Bounds on the torsion barrier of hydrogen peroxide

HOOH is a chain H–O–O–H with dihedral angle τ (0° is cis), with its middle bond along z. The geometries, and the symmetries whose lowest states are wanted, are (each labelled in its own group):
τ | O–H | O–O | ∠HOO | state | configuration
0° | 0.97 Å | 1.45 Å | 105° | ¹A₁ in C₂v | 2a₁² 2b₂² 3a₁² 1b₁² 4a₁² 3b₂² 1a₂²
60° | 0.97 Å | 1.44 Å | 103° | ¹A in C₂ | 2a² 2b² 3a² 3b² 4a² 4b² 5a²
121° | 0.97 Å | 1.44 Å | 100° | ¹A in C₂ | 2a² 2b² 3b² 3a² 4a² 5a² 4b²
180° | 0.97 Å | 1.45 Å | 99° | ¹Ag in C₂h | 2ag² 2bu² 3bu² 3ag² 1au² 4ag² 1bg²

At each geometry Ĥ is the Coulomb Hamiltonian of 14 electrons (4 more are frozen) in 10 orbitals: the highest occupied orbitals of restricted Hartree–Fock in cc-pVTZ, and the virtual combinations that complete the STO-3G space by largest overlap. Its rounded integrals define a finite-basis problem, not the continuum one. Bound the energy differences, in mEh, from k Lanczos steps on each Hartree–Fock (HF) determinant. Bounds are rounded outwards. Widths are taken from the printed bounds; other table entries, intermediate steps and diagnostics use unrounded values.

As exceptions, Ritz differences, bounds on differences and percentages based on them come from bounds that are already rounded. The percentage after “at least” is rounded down.

Count each spectrum from its own HF energy (−150.836 Eh at 121°), so that the first Lanczos element is a₁ = 0. Later diagonal elements are a_k, and off-diagonal ones b_k. β is the second level rounded down, proved by an untimed Cholesky factorization of the whole matrix with its lowest state lifted. Percentages are the largest uncertified weights of excitations.
τ | HF energy | states | second level | β | largest part of b₁² | b₁ | a₂ | b₂
0° | 12.17502 | 1324 | 91% 3b₂ → 4b₂ | 355 | 15% 4a₁² → 4b₂² | 418.75 | 2009.56 | 764.30
60° | 4.39889 | 2500 | 84% 4b → 5b | 285 | 14% 4a² → 5b² | 418.11 | 2020.01 | 766.52
121° | 0 | 2500 | 90% 4b → 5b | 230 | 7.9% 4a² → 5b² | 416.99 | 2023.68 | 771.87
180° | 1.93485 | 1324 | 80% 3bu → 4bu | 475 | 8.1% 3ag 4ag → 4bu² | 417.04 | 2014.65 | 773.87

The lowest Ritz value U is an upper bound, and Temple's U − σ²/(β − U) a lower one. Lehmann's, the best from the same moments, is the lowest level after adding the diagonal element that makes β an eigenvalue. Take k = 2. At 121°, U = 2023.68/2 − √(2023.68²/4 + 416.99²) ≈ −82.56, with the residual σ = 771.87×82.56/√(416.99² + 82.56²) = 149.91, so Temple gives −82.56 − 149.91²/312.56 ≈ −154.5. Lehmann's extra element is 230 + 771.87²/(2023.68 − 230 + 416.99²/230) = 463.7, which gives −145.9. At 0°, U = 2009.56/2 − √(2009.56²/4 + 418.75²) ≈ −83.77, with the residual σ = 764.30×83.77/√(418.75² + 83.77²) = 149.93, so Temple gives −83.77 − 149.93²/438.77 ≈ −140. Lehmann's extra element is 355 + 764.30²/(2009.56 − 355 + 418.75²/355) = 626.9, which gives −128.5.

To enclose the difference between 0° and 121° (uncertified, 10.91), start from that of the HF energies, add a bound on the first one's correlation energy, and subtract the opposite bound on the second's. The correlation energies shown use Lehmann's bound:
k | ms | correlation, 121° | correlation, 0° | Ritz difference (no bound) | Temple | Lehmann | width/difference
1 | 9 | [−756.0, 0] | [−494.0, 0] | 12.2 | [−481.9, 768.2] | [−481.9, 768.2] | 110
2 | 19 | [−145.9, −82.5] | [−128.5, −83.7] | 11.0 | [−40.4, 83.0] | [−33.9, 74.4] | 9.9
3 | 28 | [−103.5, −91.0] | [−101.1, −92.2] | 10.98 | [−0.9, 27.3] | [2.0, 23.5] | 2.0
4 | 36 | [−95.8, −92.8] | [−96.2, −94.0] | 10.98 | [7.8, 15.2] | [8.7, 14.0] | 0.49
6 | 53 | [−93.67, −93.37] | [−94.84, −94.62] | 10.93 | [10.55, 11.40] | [10.70, 11.23] | 0.049
8 | 71 | [−93.487, −93.442] | [−94.734, −94.697] | 10.92 | [10.817, 11.015] | [10.883, 10.966] | 0.0076
10 | 88 | [−93.463, −93.454] | [−94.725, −94.718] | 10.91 | [10.890, 10.928] | [10.904, 10.921] | 0.0016

Against the uncertified −93.46 and −94.72, the printed upper bounds at k = 4 are off by 0.66 and 0.72, which cancel to 0.06 in their difference. In the enclosure they add, along with Lehmann's 2.34 and 1.48, to 5.2 before its own rounding. The first row to prove that 0° lies above 121° is k = 3. Correlation within this space lowers the difference by at least 10%.

τ | largest weights (uncertified) | correlation, k = 10 | above 121° | kJ/mol | CCSD(T), kJ/mol
0° | 94% RHF and 1.7% 4a₁² → 4b₂² | [−94.725, −94.718] | [10.904, 10.921] | [28.62, 28.68] | 30.8
60° | 95% RHF and 1.4% 4a² → 5b² | [−93.926, −93.917] | [3.926, 3.945] | [10.30, 10.36] | 11.3
121° | 95% RHF | [−93.463, −93.454] | 0 | 0 | 0
180° | 94% RHF | [−94.118, −94.115] | [1.270, 1.283] | [3.33, 3.37] | 4.3

No other symmetry of the same spin in this space falls below these bounds. So in this model any path from 121° through the 0° geometry climbs at least 28.62 kJ/mol; other paths are not bounded. The last column, uncertified, correlates the valence electrons in all of cc-pVTZ. It puts 0° 7.5% above the middle of its interval, an effect of the small space that the bounds do not cover.